Barta's bound for the Heisenberg model on an 11-site fragment of the body-centred cubic lattice

For 11 spins 1/2, H = Σ Sᵢ·Sⱼ over 14 bonds: 1–4, 1–5, 2–5, 2–6, 3–5, 3–6, 3–7, 4–8, 5–8, 5–9, 6–9, 7–9, 7–10, 9–11. Bound the lowest energy E with total Sᶻ = 1/2, and the step from E to the lowest energy with Sᶻ = 3/2.

Bounds are rounded outwards (lower ones down, upper ones up) unless marked “about”. Errors and the step's range come from the printed bounds.

Rotating the sublattice {4,5,6,7,11} by π about z (Marshall) makes every exchange element −1/2, so E ≥ min Hψ/ψ for any ψ > 0 on the 462 configurations with 5 spins down. By Lieb–Mattis the ground state has spin (6 − 5)/2 = 1/2, so E is its energy. If a counts antiparallel bonds, ψ = 1 has Hψ/ψ = 3.5 − a. As a is at most 14 and averages 14×2×5×6/(11×10) = 84/11, −10.5 ≤ E ≤ −4.136.

Take ψ = tᵃ with t = 1.3. Exchanging an antiparallel bond's spins adds −½t^(the change in a) to the diagonal energy. The worst configuration at each a:
a | configurations | down spins of the worst | Hψ/ψ
14 | 1 | {4,5,6,7,11} | −3.5 − ½(3t⁻² + 2t⁻³ + 2t⁻⁴ + 5t⁻⁵ + t⁻⁶ + t⁻⁷) ≥ −6.050
13 | 1 | {1,2,3,8,9} | −3 − ½(3t⁻² + 3t⁻³ + t⁻⁴ + 4t⁻⁵ + t⁻⁶ + t⁻⁷) ≥ −5.468
12 | 8 | {4,5,6,10,11} | −2.5 − ½(t² + t⁻¹ + 3t⁻² + 2t⁻³ + t⁻⁴ + 4t⁻⁵) ≥ −5.787
11 | 14 | {4,5,6,9,10} | −2 − ½(2t + 2 + t⁻¹ + 3t⁻² + 3t⁻³) ≥ −6.255
10 | 32 | {2,4,5,7,9} | −1.5 − ½(3t + 3 + 2t⁻¹ + 2t⁻²) ≥ −6.311
9 | 68 | {2,3,4,7,11} | −1 − ½(t² + 3t + 4 + t⁻¹) ≥ −6.180
8 | 104 | {1,4,6,7,9} | −0.5 − ½(2t³ + t² + 2t + 3) ≥ −6.342
7 | 129 | {4,6,7,9,11} | −½(t⁷ + t + 5) ≥ −6.288
6 | 71 | {1,2,5,8,10} | 0.5 − ½(t⁵ + t⁴ + t³ + t² + 2) ≥ −5.729
5 | 23 | {1,2,3,5,6} | 1 − ½(t⁴ + 3t³ + t²) ≥ −4.569
4 | 10 | {3,6,7,9,11} | 1.5 − ½(t⁵ + t⁴ + t³ + t²) ≥ −3.729
3 | 1 | {1,2,4,5,8} | 2 − ½(t⁵ + t⁴ + t³) ≥ −2.384
So E ≥ −6.342. Raising t worsens the row a = 8, and lowering it a = 10. Numerically, those values of a hold 10% and 14% of the true state's weight.

For comparison, H is the sum of the stars of 1, 2, 3 and 5 bonds around {4,5,6,7,11}, with the minima −(1 + 2)/4, −(2 + 2)/4, −(3 + 2)/4 and −(5 + 2)/4, so E ≥ −0.75 − 1 − 2×1.25 − 1.75 = −6.

The eigenvector certifies −5.46234 ≤ E ≤ −5.46233. Barta's and Rayleigh's bounds, each optimized, with parameters counted after symmetry and errors relative to that upper end:
  tᵃ (1 parameter): −6.311 (16%) and −5.154 (5.6%)
  a factor per bond and site (21 parameters): −5.828 (6.7%) and −5.359 (1.9%)
  + pairs at distance 2 (37 parameters, 0.1 s): −5.643 (3.3%) and −5.437 (0.46%)
  + all pairs (45 parameters): −5.628 (3.0%) and −5.444 (0.34%)
Rayleigh's best t is about 1.390, and at its unrounded value Barta's bound is about −8.2.

With 4 spins down, such functions give [−5.11, −4.9725]. So by them alone the step lies between −5.11 + 5.444 = 0.334 and −4.9725 + 5.628 = 0.6555. That sector's eigenvector certifies [−4.98055, −4.98054], and the two eigenvectors narrow the difference to [0.48178, 0.4818].